Lowest level of a hexomino with free, attractive and repulsive walls

· · A ·
B C D E
F · · ·

In the union of these 6 unit squares, a particle has the energy ∫|∇ψ|² + ∮αψ², so that ∂ψ/∂n + αψ = 0 on the boundary. Here α = 2 along the right of A; α = −2 along the top of BC and the bottom of CDE; and α = 0 (free, or Neumann) on every other wall. Bound the lowest eigenvalue λ, in the continuum, and decide its sign. Also bound s = ∫ψ² over the walls with α = −2, for the normalized ground state.

Bounds are rounded outwards (lower ones down, upper ones up). Gaps and the bounds on s come from the printed numbers.

A constant ψ gives λ ≤ (2×1 − 2×5)/6 = −4/3. Along a straight run of squares, the energy per unit probability is at least the lowest level of an interval with the same length and end coefficients.

direction | runs | length | α at the ends | level ≥
along x | A | 1 | 0, 2 | 1.15
along x | BCDE | 4 | 0, 0 | 0
along x | F | 1 | 0, 0 | 0
along y | AD, BF | 2 | −2, 0 | −4.01
along y | C | 1 | −2, −2 | −5.76
along y | E | 1 | −2, 0 | −4.27

No square's two runs are cheaper than C's, so slicing gives λ ≥ −5.76.

From above, try a piecewise bilinear ψ with these corner values:

 ·  ·  0  0  ·
16 15  4  2  4
 2  4 15 17 17
 1  0  ·  ·  ·

Summed over A to F, ∫|∇ψ|² = (64 + 948 + 484 + 1030 + 1186 + 48)/6 = 1880/3 and ∫ψ² = (112 + 3552 + 3370 + 3760 + 4192 + 132)/36 = 7559/18. The integral of ψ² is 2959/3 where α = −2 and 4/3 where α = 2. So λ ≤ −24180/7559 ≤ −3.198.

Hersch's method gives each shared edge its own number p, and adds p∫ψ² over that edge to the energy on one side and −p∫ψ² on the other, which changes nothing in total. Each square then separates into intervals with these Robin coefficients at their ends (α at walls), and λ is at least the lowest square's level. The table gives each interval's two coefficients and its ground state, with rounded constants and coordinates measured within the square, and adds up the exact levels, each rounded down.

square | x ends: ground state | y ends: ground state | level ≥
A | (0, 2): cos(1.08x) | (−2.3, 0): cosh(2.34(1−y)) | 1.15 − 5.49 = −4.34
B | (0, −0.5): cosh(0.772x) | (2.1, −2): sinh(2.00y + 1.8) | −0.60 − 4.00 = −4.60
C | (0.5, 0.7): cos(1.04x − 0.45) | (−2, −2): cosh(2.40y − 1.2) | 1.08 − 5.76 = −4.68
D | (−0.7, 0.3): cosh(0.836(1−x) + 0.38) | (−2, 2.3): sinh(1.99(1−y) + 1.3) | −0.70 − 3.98 = −4.68
E | (−0.3, 0): cosh(0.577(1−x)) | (−2, 0): cosh(2.07(1−y)) | −0.34 − 4.27 = −4.61
F | (0, 0): 1 | (0, −2.1): cosh(2.16y) | −4.66

Hence λ ≥ −4.68, set by C and D. Subdividing tightens this. Each row below uses the optimal p on its grid for the lower bound, and Rayleigh–Ritz with piecewise biquadratic functions for the upper one. The best trial state's kinetic energy is 3.22. Graded parts grow as 1:3:5:… from both ends.

parts per side | numbers p | functions | lower | upper | gap/kinetic energy | time
1 | 5 | 39 | −4.65 | −4.21 | 14% | 8 ms
2 equal | 34 | 125 | −4.44 | −4.29 | 4.7% | 20 ms
4 graded | 164 | 441 | −4.353 | −4.313 | 1.2% | 30 ms
8 graded | 712 | 1649 | −4.328 | −4.316 | 0.37% | 90 ms
16 graded | 2960 | 6369 | −4.3201 | −4.3174 | 0.084% | 0.3 s

The attraction pulls λ below zero, which the constant trial state is the first to prove.

If α = −2 is changed to β, the old ground state shows that the new level is at most −4.3174 + (β + 2)s.

β | lower | upper | hence
−3 | −9.0519 | −9.0465 | s ≤ 4.74
−2.2 | −5.1134 | −5.1083 | s ≤ 3.98
−1.8 | −3.6021 | −3.5978 | s ≥ 3.57
−1 | −1.3793 | −1.3773 | s ≥ 2.93

The best biquadratic trial state has s = 3.77, with 56.6% along the bottom of CDE and 43.4% along the top of BC.